The 5pπ level of OLi¹⁰⁺ at R = 3 bohr

An electron in ℝ³ has H = −½Δ − 8/r_A − 3/r_B in atomic units, with A and B fixed 3 apart. In ξ = (r_A+r_B)/3 and η = (r_B−r_A)/3, 5pπ has axial angular momentum m = 1, 3 nodes in ξ and no node in η. We enclose the 5pπ eigenvalue E.

Bounds are rounded outwards (lower ones down, upper ones up). Gaps and percentages come from the printed numbers, unless stated otherwise.

At R = 0 the level is the 5p state of charge 11, at −121/50. At large R, 5pπ becomes A's n = 5 parabolic state with n₁ = 3, n₂ = 0, at −32/25.

With E = −(2/9)p², 2r_Ar_B(H−E) splits into
X = −∂(ξ²−1)∂ + 1/(ξ²−1) + p²(ξ²−1) − 33ξ on ξ > 1 and Y = −∂(1−η²)∂ + 1/(1−η²) + p²(1−η²) − 15η on |η| < 1.
Let α be X's fourth eigenvalue, and β Y's lowest. Both grow with p, and they cancel at the p of 5pπ. So any p and λ with α ≥ λ ≥ −β prove E ≥ −(2/9)p², and the reverse inequalities prove the reverse.

For a lower bound take p = 2.85 and λ = 0.7, and put ν = 33/2p = 110/19 and x = 5.7(ξ−1). Expand in Laguerre functions, f = √x e^(−x/2) Σ cₖLₖ⁽¹⁾(x), whose squared norms go as the binomials C(k+1,1). X is the diagonal 11.4(k+1) − ν(ν−1) − 33, plus D†D with D = x d/dx + x/2 − 91/19, minus 2.85/(x+11.4). D†D is a sum of squares that link neighbouring k. The last term is −1/4 plus more squares, since f²x/(x+11.4) is the minimum of (f−d)² + xd²/11.4 over a second series d with coefficients dₖ. Dropping the squares that reach k ≥ 5 can only lower X − 0.7. It leaves a diagonal tail ≥ 6.72 and this form, exact in the proof and rounded here:
−50.28c₀² − 77.76c₁² − 82.44c₂² − 64.31c₃² − 23.39c₄² + (4.289c₀ + 2c₁)² + 2(3.289c₁ + 3c₂)² + 3(2.289c₂ + 4c₃)² + 4(1.289c₃ + 5c₄)² + 0.25(c₀ − d₀)² + 0.5(c₁ − d₁)² + 0.75(c₂ − d₂)² + (c₃ − d₃)² + 1.25(c₄ − d₄)² + 0.04386(d₀ − d₁)² + 0.1316(d₁ − d₂)² + 0.2632(d₂ − d₃)² + 0.4386(d₃ − d₄)².
Gaussian elimination, here and below on the exact form, gives the pivots 0.294 (d₀), −31.8 (c₀), 0.669 (d₁), −49.7 (c₁), 1.12 (d₂), −40.7 (c₂), 1.64 (d₃), 9.12 (c₃), 1.56 (d₄), 4.83 (c₄). Each negative one counts an eigenvalue under λ, and with 3 negative pivots, α ≥ 0.7.

On series Σ (2l+1)uₗPₗ⁽¹⁾(η) of associated Legendre functions, Y + 0.7 has the form Σ C(l+1,2)[(2l+1)(l²+l−14.3)uₗ² + 15(l+2)(uₗ−uₗ₊₁)² + 8.1225(l+2)(l+3)(uₗ−uₗ₊₂)²/(2l+3)]. Dropping the squares that reach l ≥ 7 leaves a tail ≥ 41.7 and this symmetric 6×6 band matrix:
l | diagonal | to l+1 | to l+2 | pivot
1 | 27.59 | −45 | −19.49 | 27.6
2 | 170.1 | −180 | −69.62 | 96.7
3 | 715.3 | −450 | −162.5 | 238
4 | 2243 | −900 | −310.1 | 667
5 | 5228 | −1575 | – | 2539
6 | 9447 | – | – | 7423
With no negative pivot, β ≥ −0.7 and E ≥ −(2/9)(2.85)² ≥ −1.805.

For an upper bound keep every square, but set the coefficients with k ≥ 5 or l ≥ 7 to zero, which can only raise α and β. At p = 2.83, λ = 0.5 and ν = 1650/283, X − 0.5 gives
−50.59c₀² − 78.55c₁² − 83.86c₂² − 66.53c₃² − 26.57c₄² + (4.330c₀ + 2c₁)² + 2(3.330c₁ + 3c₂)² + 3(2.330c₂ + 4c₃)² + 4(1.330c₃ + 5c₄)² + 5(0.3304c₄)² + 0.25(c₀ − d₀)² + 0.5(c₁ − d₁)² + 0.75(c₂ − d₂)² + (c₃ − d₃)² + 1.25(c₄ − d₄)² + 0.04417(d₀ − d₁)² + 0.1325(d₁ − d₂)² + 0.2650(d₂ − d₃)² + 0.4417(d₃ − d₄)² + 0.6625d₄²,
with pivots 0.294 (d₀), −31.8 (c₀), 0.670 (d₁), −49.9 (c₁), 1.12 (d₂), −41.4 (c₂), 1.64 (d₃), 7.68 (c₃), 2.22 (d₄), −17.0 (c₄), so α < 0.5. Y + 0.5 gives Σ C(l+1,2)[(2l+1)(l²+l−14.5)uₗ² + 15(l+2)(uₗ−uₗ₊₁)² + 8.0089(l+2)(l+3)(uₗ−uₗ₊₂)²/(2l+3)], which is about −890 at (u₁, u₂, u₃, u₄, u₅, u₆) = (50, 26, 10, 3, 1, 0). So β < −0.5 and E < −1.779.

Keeping N Laguerre and L Legendre terms, and tuning p, gives these bounds on E. The spreads are the distances between the two bounds on α, and on β, at the true p.
N | L | α spread | β spread | lower | upper | gap/(−E) | time
0 | 0 | – | – | −3.21 | none | – | 5 ms
5 | 2 | 0.009 | 13 | −2.24 | −1.67 | 32% | 9 ms
5 | 4 | 0.009 | 2 | −1.867 | −1.787 | 4.5% | 7 ms
5 | 6 | 0.009 | 0.03 | −1.7954 | −1.7939 | 0.084% | 7 ms
6 | 8 | 0.0001 | 9×10⁻⁵ | −1.7942651 | −1.7942574 | 0.00043% | 7 ms
8 | 10 | 2×10⁻⁷ | 1×10⁻⁷ | −1.794260159 | −1.794260147 | 6.7×10⁻⁷% | 8 ms
The first row, with no squares, solves 16p + 16.5/p − 272.25/p² = 46.25. With long cuts but one whole group of squares omitted, the bound is −2.41 without D†D (34% too low), −2.05 without 15(1−η) (14% too low), −1.98 without p²(1−η²) (10% too low) and −1.7973 without the differences of the dₖ (0.17% too low).

Uncertified, the eigenfunctions of X and Y for 5pπ have ⟨ξ⟩ = 2.212, ⟨ξ²⟩ = 6.164, ⟨η⟩ = 0.715 and ⟨η²⟩ = 0.549. So ⟨1/r_A⟩ = (2/3)(2.212 + 0.715)/(6.164 − 0.549) = 0.348, ⟨1/r_B⟩ = (2/3)(2.212 − 0.715)/(6.164 − 0.549) = 0.178. Their unrounded values give ⟨−½Δ⟩ = 1.52 and, by the virial theorem, dE/dR = 0.092.

Stretching OLi¹⁰⁺ in 5pπ, cuts that reach a gap of 0.01% before rounding give:
R | p | N | L | E
1.5 | 1.5 | 6 | 6 | [−1.9890, −1.9889]
3 | 2.8 | 6 | 7 | [−1.7944, −1.7942]
5 | 4.6 | 6 | 9 | [−1.6608, −1.6607]
8 | 7.1 | 6 | 11 | [−1.5554, −1.5553]
12 | 10 | 6 | 12 | [−1.4816, −1.4814]
25 | 21 | 5 | 18 | [−1.3878, −1.3876]